Sturmian bounds for HeH₄⁵⁺ as a piece of the body-centred cubic lattice

Nuclei 1–5, of charges 1, 1, 2, 1, 1, are fixed at (0,0,1), (1,1,0), (2,2,1), (3,3,2) and (4,2,3), in units of 1.2/√3. An electron in ℝ³, at distances r₁, …, r₅ from them, has H = −½Δ − 1/r₁ − 1/r₂ − 2/r₃ − 1/r₄ − 1/r₅ in atomic units. We enclose its ground energy E.

Bounds are rounded outwards (lower ones down, upper ones up), and the ratios Mv/v up for E's lower bound and down for its upper one. Gaps and percentages of −E come from the printed bounds.

The point group C₂ makes the sites within {1,5} and {2,4} equivalent. The table gives the distances Rᵢⱼ, the potential of the other charges Zⱼ, and ⟨H⟩ (rounded up) in each nucleus's own 1s orbital. Distances, overlaps and matrices are shown rounded, but used unrounded.
site | to 1 | to 2 | to 3 | to 4 | to 5 | Σ Zⱼ/Rᵢⱼ | 1s energy
1 | 0 | 1.2 | 1.96 | 3.02 | 3.39 | 2.48 | −2.74
2 | 1.2 | 0 | 1.2 | 2.4 | 3.02 | 3.25 | −3.23
3 | 1.96 | 1.2 | 0 | 1.2 | 1.96 | 2.69 | −4.63
Site 3 gives E ≤ −4.63, and merging all 6 units of charge gives E ≥ −18.

In the inner product of −½Δ + k²/2, k/rᵢ = Σₙ Pᵢₙ/n, where Pᵢₙ projects on the n² Sturmians of shell n about site i (hydrogen orbitals, all with exponent k). So H ≥ −k²/2 exactly when K = Σ ZᵢPᵢₙ/n is at most k (Birman–Schwinger). Past shell N, replacing 1/n by 1/(N+1) raises K and gives a lower bound on E, while replacing it by 0 gives an upper bound. As Σₙ Pᵢₙ = 1, either leaves a finite matrix.

For N = 1, K ≤ 3 + ½Σ ZᵢPᵢ₁, and that sum's nonzero eigenvalues are those of Mᵢⱼ = S(Rᵢⱼ)Zⱼ, with the overlap S(R) = (1+kR)e^(−kR). For a positive v, the top one lies between the least and greatest (Mv)ᵢ/vᵢ (Collatz–Wielandt). At k = 4.1, S(1.2) = 0.043, S(1.96) = 0.0029, S(2.4) = 0.00058 and the rest are under 0.0005. Here are M, with its columns summed over equivalent sites, and a v:
M | 1,5 | 2,4 | 3 | v | Mv/v
1 | 1.000 | 0.043 | 0.006 | 1 | 1.050
2 | 0.043 | 1.001 | 0.086 | 1 | 1.131
3 | 0.006 | 0.086 | 2 | 1 | 2.093
So K ≤ 3 + 2.093/2 ≤ 4.1, and E ≥ −8.405.
For the upper bound, K ≥ Σ ZᵢPᵢ₁. At k = 2.2, S(1.2) = 0.260, S(1.96) = 0.071, S(2.4) = 0.032, S(3.02) = 0.010 and S(3.39) = 0.0048. Here are M, with its columns summed over equivalent sites, and a v:
M | 1,5 | 2,4 | 3 | v | Mv/v
1 | 1.005 | 0.270 | 0.143 | 1 | 2.256
2 | 0.270 | 1.032 | 0.520 | 2 | 2.465
3 | 0.143 | 0.520 | 2 | 5 | 2.236
So K reaches 2.236 ≥ 2.2, and E ≤ −2.42.

More shells, with k tuned, give these bounds in interval arithmetic. Only functions invariant under C₂ are needed, as the ground state is positive.
N | functions | tail 6/(N+1) | lower | upper | gap/(−E) | time
1 | 3 | 3 | −8.02 | −2.53 | 117% | 20 ms
2 | 13 | 2 | −5.76 | −3.28 | 53% | 20 ms
3 | 36 | 3/2 | −5.08 | −3.95 | 24% | 30 ms
4 | 76 | 6/5 | −4.86 | −4.36 | 11% | 30 ms
6 | 229 | 6/7 | −4.76 | −4.61 | 3.2% | 70 ms
8 | 512 | 2/3 | −4.729 | −4.667 | 1.3% | 0.2 s
12 | 1628 | 6/13 | −4.714 | −4.691 | 0.49% | 3.0 s
From N = 8 to 12 the gap falls like N^−2.4. The upper bound passes site 3's −4.63 by N = 8. An uncertified Ritz calculation in 260 Gaussians gives −4.705.

A cut only misprices the weight beyond it. Here, uncertified, are the N = 12 trial state's weights ⟨Pᵢₙ⟩ in percent, the Gaussians' ⟨1/rᵢ⟩ = −∂E/∂Zᵢ, and the same derivative of the N = 2 lower bound.
site | n=1 | 2 | 3 | 4 | 5 | 6 | n>6 | ⟨1/rᵢ⟩ | at N=2
1 | 0.8 | 4.9 | 17.5 | 29.7 | 22.2 | 9.0 | 15.9 | 0.528 | 1.04
2 | 8.6 | 25.1 | 34.8 | 18.0 | 5.6 | 2.4 | 5.5 | 0.863 | 1.16
3 | 81.3 | 15.6 | 2.5 | 0.3 | 0.2 | <0.1 | 0.1 | 2.00 | 3.06
So ⟨−½Δ⟩ ≈ −4.705 + 2×0.528 + 2×0.863 + 2×2.00 ≈ 2.1. Cutting only some sites from 8 shells to 2 drops the lower bound from −4.729 to −5.317 for {1,5} (13% of −E), −4.964 for {2,4} (5.0%) and −4.734 for {3} (0.11%).

Taking one nucleus away, with the others fixed, releases its repulsion less the rise in E:
removed | N | new E | repulsion lost | net energy released
1 | 10 | [−4.203, −4.177] | [2.479, 2.480] | [1.942, 1.992]
2 | 8 | [−3.939, −3.884] | [3.247, 3.248] | [2.417, 2.496]
3 | 11 | [−2.1756, −2.1693] | [5.374, 5.375] | [2.829, 2.860]
Losing nucleus 3 provably releases most among these.